Is there a gap in a qubit chain with the moves 0001 ↔ 1011, 0010 ↔ 1111 and 0101 ↔ 1101?

Each site of an infinite chain has the states |0⟩, |1⟩, and H = Σhᵢ, where hᵢ acts on 4 consecutive sites as P₁ + P₂ + P₃ + P₄, with orthogonal projectors on
P₁: |0001⟩ − |1011⟩
P₂: 3|0010⟩ − 2|1111⟩
P₃: |0101⟩ − |1101⟩
P₄: the span of |1010⟩, |1110⟩
Bound Δ, the infimum of the positive spectrum over all finite defects and domain walls between zero-energy states.

All bounds are rounded outwards (lower ones down, upper ones up). The percentage width comes from the printed bounds, as does the percentage after “at least”, which is rounded down.

Up to period 3, the repeating pattern on which no term acts is 0.

Upper bounds. H maps a finite defect in such patterns only to other shapes and positions of it, and any positive level among these is at least Δ (z is the Bloch phase per step, tried at ±1). A search of hundreds of defects for low levels gave this example:
- …000 1010011 000… reaches more than 1000 shapes. Keeping 3, 10, 40, 200, 1000 of them, always adding the narrowest neighbour (widths up to 9, 9, 9, 9, 11), and minimizing ⟨H²⟩/⟨H⟩, which ignores zero modes, gives Δ ≤ 1.80, 0.445, 0.405, 0.402, 0.399, the last at z = 1.

On 5 sites, h₁+h₂ splits the strings on which it acts into connected classes. Those with the lowest nonzero levels are:
00001 01011 10001 11011: [[1,−1,0,0], [−1,2,0,−1], [0,0,1,−1], [0,−1,−1,2]]/2, characteristic polynomial x(x − 1)(2x² − 4x + 1), eigenvalues 0, (2 − √2)/2, 1, (2 + √2)/2
00010 01111 10110: [[31,−12,−13], [−12,8,0], [−13,0,13]]/26, characteristic polynomial x(26x² − 52x + 17), eigenvalues 0, (26 − 3√26)/26, (26 + 3√26)/26
00011 10111: [[1,−1], [−1,1]]/2, eigenvalues 0, 1
00100 11110: [[9,−6], [−6,17]]/13, characteristic polynomial 13x² − 26x + 9, eigenvalues (13 − 2√13)/13, (13 + 2√13)/13
00101 01101 10010 11111: [[31,−13,0,−12], [−13,13,0,0], [0,0,18,−12], [−12,0,−12,16]]/26, characteristic polynomial x(x − 1)(338x² − 676x + 189), eigenvalues 0, (26 − √298)/26, 1, (26 + √298)/26

On 7 sites, h₁+h₂+h₃+h₄ has these lowest classes:
the 66 strings connected to 0000001: eigenvalues 0.0349, 0.0479, 0.0816, 0.0869, …
0000100 0001110 0011110 0101100 1000100 1011110 1101100: [[31,0,−12,−13,0,0,0], [0,39,0,0,0,−13,0], [−12,0,34,0,0,0,0], [−13,0,0,26,0,0,−13], [0,0,0,0,31,−12,−13], [0,−13,0,0,−12,47,0], [0,0,0,−13,−13,0,26]]/26, characteristic polynomial (x − 1)(676x⁶ − 5408x⁵ + 16926x⁴ − 26052x³ + 20182x² − 7064x + 783), eigenvalues 0.197, 0.629, 1, 1.27, …
0000110 0101110 1000110 1101110 (and 1 more with this spectrum): [[1,−1,0,0], [−1,4,0,−1], [0,0,1,−1], [0,−1,−1,4]]/2, characteristic polynomial (2x² − 4x + 1)(x² − 3x + 1), eigenvalues (2 − √2)/2, (3 − √5)/2, (2 + √2)/2, (3 + √5)/2
0001000 0111100 1011000: [[31,−12,−13], [−12,34,0], [−13,0,13]]/26, characteristic polynomial (x − 1)(26x² − 52x + 9), eigenvalues (26 − √442)/26, 1, (26 + √442)/26
0001100 1011100: [[1,−1], [−1,3]]/2, characteristic polynomial 2x² − 4x + 1, eigenvalues (2 − √2)/2, (2 + √2)/2
the 9 strings connected to 0010011: eigenvalues 0.303, 0.360, 0.405, 0.547, …

Lower bounds. Let εₘ be the least nonzero level of m consecutive terms with open ends. Terms more than 3 apart commute, so their products are ≥ 0, and ‖h‖ ≤ 1. Squaring the block and adding its translates, as Knabe did, then gives Δ ≥ (mεₘ − 3²)/(m − 3), which no length below makes positive. More flexibly, a semidefinite program makes Σᵢⱼhᵢhⱼ/(m − |i − j|) − γΣhᵢ/m + Y⊗1 − 1⊗Y ≥ 0 on the block, where Y acts on the excited states of m − 1 terms, within each class of strings that they connect. Over all translates Y cancels and only distant products are missing, so H² ≥ γH and Δ ≥ γ.
m | largest matrix | εₘ ≥ | in the class of | unknowns in Y | γ | seconds
4 | 66 | 0.0348 | 0000001 | 152 | fails (≈ −0.70) | 0.09
5 | 185 | 0.0862 | 00000001 | 2343 | 0.236 | 3
6 | 430 | 0.0914 | 000000001 | – | not run | 0.09

What mattered at m = 5. Each version of that inequality is limited by a worst block state (uncertified), whose products at distance 0, 1, … add up to about the best γ, in units of its energy. With Y = 0 it has 21, 27, 3, 27, 22% of its energy on successive terms, whereas Y forces equal shares.
version | % of its energy in the leading parts of h | products by distance | γ
Y = 0 | P₂: 38, P₁: 29, P₄: 25, P₃: 8 | 1.000, −0.107, −0.195, −1.661, 0.022 | none
no products beyond distance 3 | P₁: 34, P₂: 31, P₄: 27, P₃: 8 | 1.000, −0.212, −0.421, −0.374 | none
full | P₁: 58, P₄: 24, P₂: 15, P₃: 3 | 1.000, −0.052, −0.542, −0.279, 0.110 | 0.236

So 0.236 ≤ Δ ≤ 0.399, a width of 41% of the upper bound. The level ε₆ ≤ 0.0915, with <1, 3, 12, 3, 58, 24% of its energy on successive terms, lies at least 61% below Δ: the ends put it inside the bulk gap.